Smearing bounds for a quantum plasma of three species

Point charges Z fill space on a rigid background of charge density −3/(4πr_s³), with Coulomb forces, in Hartree units. We bound the ground-state energy per particle, ε, at r_s = 0.06, 0.3, 0.8 and 5.

Species | Fixed share | Z | Mass | Statistics
A | 0.5 | 2 | 1 | Fermi, one flavour
B | 0.1 | 3 | 4 | Fermi, two flavours
C | 0.4 | 4 | 8 | Bose

Bounds are rounded outwards (lower ones down, upper ones up) unless marked ≈, and each species' trial energy is rounded up. Gaps come from the printed numbers.

Following Lieb and Narnhofer, smear each charge over a radius R, with a share Q(y) of it within yR. By Newton's theorem that lowers the repulsion, and with the self-energies Z²α/R added the electrostatic energy is positive. Here α = (1 + ∫₀¹Q²/y² dy)/2. The background costs ZβR²/(2r_s³) more, with β = ∫₀¹y² dQ. The best R = r_s∛(Zα/β) bounds the potential energy by −cZ^(5/3)/r_s, where c = (3/2)∛(α²β).

(a) The density ∝ (1 + 5y²)(1 − y²)² has Q = (105/64)y³ + (189/64)y⁵ − (405/64)y⁷ + (175/64)y⁹, so Q²/y² = (11025/4096)y⁴ + (19845/2048)y⁶ − (49329/4096)y⁸ − (29085/1024)y¹⁰ + (230175/4096)y¹² − (70875/2048)y¹⁴ + (30625/4096)y¹⁶. Then 2α = 1 + 2205/4096 + 2835/2048 − 5481/4096 − 29085/11264 + 230175/53248 − 4725/2048 + 30625/69632 = 14175/9724, and β = 63/64 + 135/64 − 315/64 + 1575/704 = 9/22. So ∛(α/β) = 1.212 and c ≤ 0.9019.

(b) The density ∝ (1 + 4y³)(1 − y²) has Q = (10/9)y³ − (2/3)y⁵ + (20/9)y⁶ − (5/3)y⁸, so Q²/y² = (100/81)y⁴ − (40/27)y⁶ + (400/81)y⁷ + (4/9)y⁸ − (20/3)y⁹ + (400/81)y¹⁰ + (20/9)y¹¹ − (200/27)y¹² + (25/9)y¹⁴. Then 2α = 1 + 20/81 − 40/189 + 50/81 + 4/81 − 2/3 + 400/891 + 5/27 − 200/351 + 5/27 = 104171/81081, and β = 2/3 − 10/21 + 5/3 − 4/3 = 11/21. So ∛(α/β) = 1.070 and c ≤ 0.9003.

(c) The density ∝ y³(1 + 5y³)(1 − y²) has Q = (132/113)y⁶ − (99/113)y⁸ + (440/113)y⁹ − (360/113)y¹¹, so Q²/y² = (17424/12769)y¹⁰ − (26136/12769)y¹² + (116160/12769)y¹³ + (9801/12769)y¹⁴ − (182160/12769)y¹⁵ + (193600/12769)y¹⁶ + (71280/12769)y¹⁷ − (316800/12769)y¹⁸ + (129600/12769)y²⁰. Then 2α = 1 + 1584/12769 − 26136/165997 + 58080/89383 + 3267/63845 − 11385/12769 + 193600/217073 + 3960/12769 − 316800/242611 + 43200/89383 = 2168330571/1876596085, and β = 99/113 − 396/565 + 360/113 − 3960/1469 = 4887/7345. So ∛(α/β) = 0.9540 and c ≤ 0.9084.

The uniform ball has α = β = 3/5 and c = 9/10, the best of these. Here ⟨Z^(5/3)⟩ = 0.5 × 3.174802 + 0.1 × 6.240251 + 0.4 × 10.07937 = 6.243174, which one radius for all would raise to ∛(⟨Z²⟩²⟨Z⟩) = ∛(9.3² × 2.9) = 6.306494. Ideal Fermi seas bound the kinetic energy by (0.5 × 0.5433473 + 0.1 × 0.02926516)/r_s² ≈ 0.2746002/r_s². From above, fermions take the best of a Fermi sea, a polarized one and a polarized determinant of Gaussians on a bcc lattice while bosons take a Bogoliubov state or a bcc crystal of Gaussians. The species are either mixed but independent, or apart in neutral domains, and the table has each one's energy per particle.

r_s | 0.06 | 0.3 | 0.8 | 5
ε ≥, uniform balls of one radius | −18.32 | −15.87 | −6.666 | −1.125
ε ≥, (a) | −17.57 | −15.72 | −6.610 | −1.116
ε ≥, (b) | −17.41 | −15.69 | −6.597 | −1.114
ε ≥, (c) | −18.25 | −15.86 | −6.661 | −1.124
ε ≥, uniform balls with R ∝ ∛Z | −17.37 | −15.68 | −6.595 | −1.113
A mixed | 129.52 (sea) | 1.76 (sea) | −0.757 (sea) | −0.287 (crystal)
B mixed | −15.27 (polarized) | −6.20 (crystal) | −2.696 (crystal) | −0.487 (crystal)
C mixed | −69.98 (crystal) | −19.88 (crystal) | −8.156 (crystal) | −1.410 (crystal)
ε ≤, mixed | 35.25 | −7.69 | −3.910 | −0.756
A apart | 276.39 (sea) | 6.17 (sea) | −0.564 (sea) | −0.379 (crystal)
B apart | −10.76 (sea) | −10.77 (crystal) | −5.173 (crystal) | −1.001 (crystal)
C apart | −78.62 (crystal) | −23.64 (crystal) | −9.801 (crystal) | −1.711 (crystal)
ε ≤, apart | 105.68 | −7.44 | −4.719 | −0.974
best gap/(0.9⟨Z^(5/3)⟩/r_s) | 56% | 43% | 27% | 12%

With each species in its own neutral domain, the kinetic bound becomes 0.5657554/r_s², so ε ≥ 63.50 at r_s = 0.06. That exceeds the upper bound, so there they don't separate in that way.